An electron and a repulsive charge in a hard sphere with an electric field

In atomic units and without spin, H = ½p² + 1/r + 30z in the continuum ball r < 1, with ψ = 0 at its wall. Enclose E, the lowest level with L_z = 2. Levels are counted within that sector.

Bounds are rounded outwards (lower ones and floors down, upper ones up). Gaps come from the printed numbers.

Split off U = 30z, which is at least −30 in the ball. The rest separates, and local energies bound its first levels:
level | orbital | at least | with U = −30
1 | 3d | 18.23 | −11.77
2 | 4f | 25.92 | −4.08
3 | 5g | 34.91 | 4.91
4 | 4d | 43.38 | 13.38
5 | 6h | 45.15 | 15.15
6 | 5f | 56.11 | 26.11

Try f = r²(1 − r)Y(2, 2), where Y(ℓ, m) are normalized spherical harmonics with Condon–Shortley signs.
  zY(2, 2) = r[(√7/7)Y(3, 2)], and ⟨r⟩ = 7/10.
With ⟨½p²⟩ = 18 and ⟨1/r⟩ = 3/2, E ≤ 18 + 1.5 ≤ 19.50, and the variance is 191.6. Temple's bound E ≥ ⟨H⟩ − variance/(ρ − ⟨H⟩) needs a floor ρ under level 2 but above ⟨H⟩, and −4.08 is too low.

To raise it, replace U by sU − 30(1 − s), so that every level rises with s. A floor ρ for one level then stays valid at larger s. There, each negative root of (H − ρ)v = μ(H − ρ)²v in a basis gives a floor ρ + 1/μ for one of the levels below (Lehmann). With 105 polynomials, and each s chosen beforehand from their Ritz values:
s | floor used | new floors, from level 1 | seconds, given the matrices
0.35 | 26.11 for level 6 | −2.15, 6.13, 15.31, 23.52, 25.62 | 0.005
0.4 | 25.62 for level 5 | −0.91, 7.53, 16.77, 24.91 | 0.004
0.65 | 24.91 for level 4 | 4.88, 14.32, 23.99 | 0.004
1 | 23.99 for level 3 | 12.06, 23.13 | 0.004
With ρ = 23.13 as the floor for level 2, the single function f gives about 19.500 − 191.6/3.63, so E ≥ −34. Four orthogonal functions, each normalized, do better:
function | row of H | row of H² | coefficient
r²(1 − r)Y(2, 2) | 19.50, 8.09, 0, 0 | 571.9, 411.6, 157.9, 80.5 | 5
r³(1 − r)Y(3, 2) | 8.09, 28.88, 11.19, 9.94 | 411.6, 1377.2, 2119.7, 724.0 | −4
r³(1 − r)(r − 3/4)Y(3, 2) | 0, 11.19, 68.79, 2.96 | 157.9, 2119.7, 8923.6, 596.2 | 1
r⁴(1 − r)Y(4, 2) | 0, 9.94, 2.96, 40.30 | 80.5, 724.0, 596.2, 2708.2 | 1
That mixture has ⟨H⟩ ≈ 571.95/43 ≈ 13.30, ⟨H²⟩ ≈ 12327.3/43 ≈ 286.7 and variance 110, so 2 ≤ E ≤ 14.

Lehmann's lower bound is Temple's for the best mixture. Here it and Ritz's upper bound use polynomials in r, x, y and z that vanish at the wall, and Δ ≈ 11.1 is the distance to level 2.
degree | functions | Lehmann from 23.13 | Ritz | gap/Δ | seconds, given the matrices
3 | 1 | −34 | 20 | 4.9 | 0.003
4 | 3 | 8.7 | 14.4 | 0.51 | 0.003
5 | 6 | 11.78 | 12.63 | 0.077 | 0.003
6 | 10 | 12.01 | 12.16 | 0.014 | 0.003
7 | 15 | 12.057 | 12.075 | 0.0016 | 0.003
9 | 28 | 12.06504 | 12.06519 | 1.4e-5 | 0.003
11 | 45 | 12.0651384 | 12.0651412 | 2.5e-7 | 0.004
The first floor, −4.08, is below E itself.

The best function has ⟨z⟩ ≈ −0.358 (f has 0), and its largest weights are 0.5459 on Y(2, 2), 0.3619 on Y(3, 2), 0.0824 on Y(4, 2), 0.0092 on Y(5, 2) and 5.9e-4 on Y(6, 2) (uncertified).

Scaling the applied field:
factor | steps in s | level 2's floor before | after | lower | upper
0.1 | 1 | 22.92 | 25.90 | 18.1611 | 18.1612
0.3 | 1 | 16.92 | 25.28 | 17.5844 | 17.5845
0.7 | 4 | 4.92 | 24.63 | 14.9713 | 14.9714
1 | 4 | −4.08 | 23.13 | 12.0651 | 12.0652
1.3 | 5 | −13.08 | 21.07 | 8.5912 | 8.5913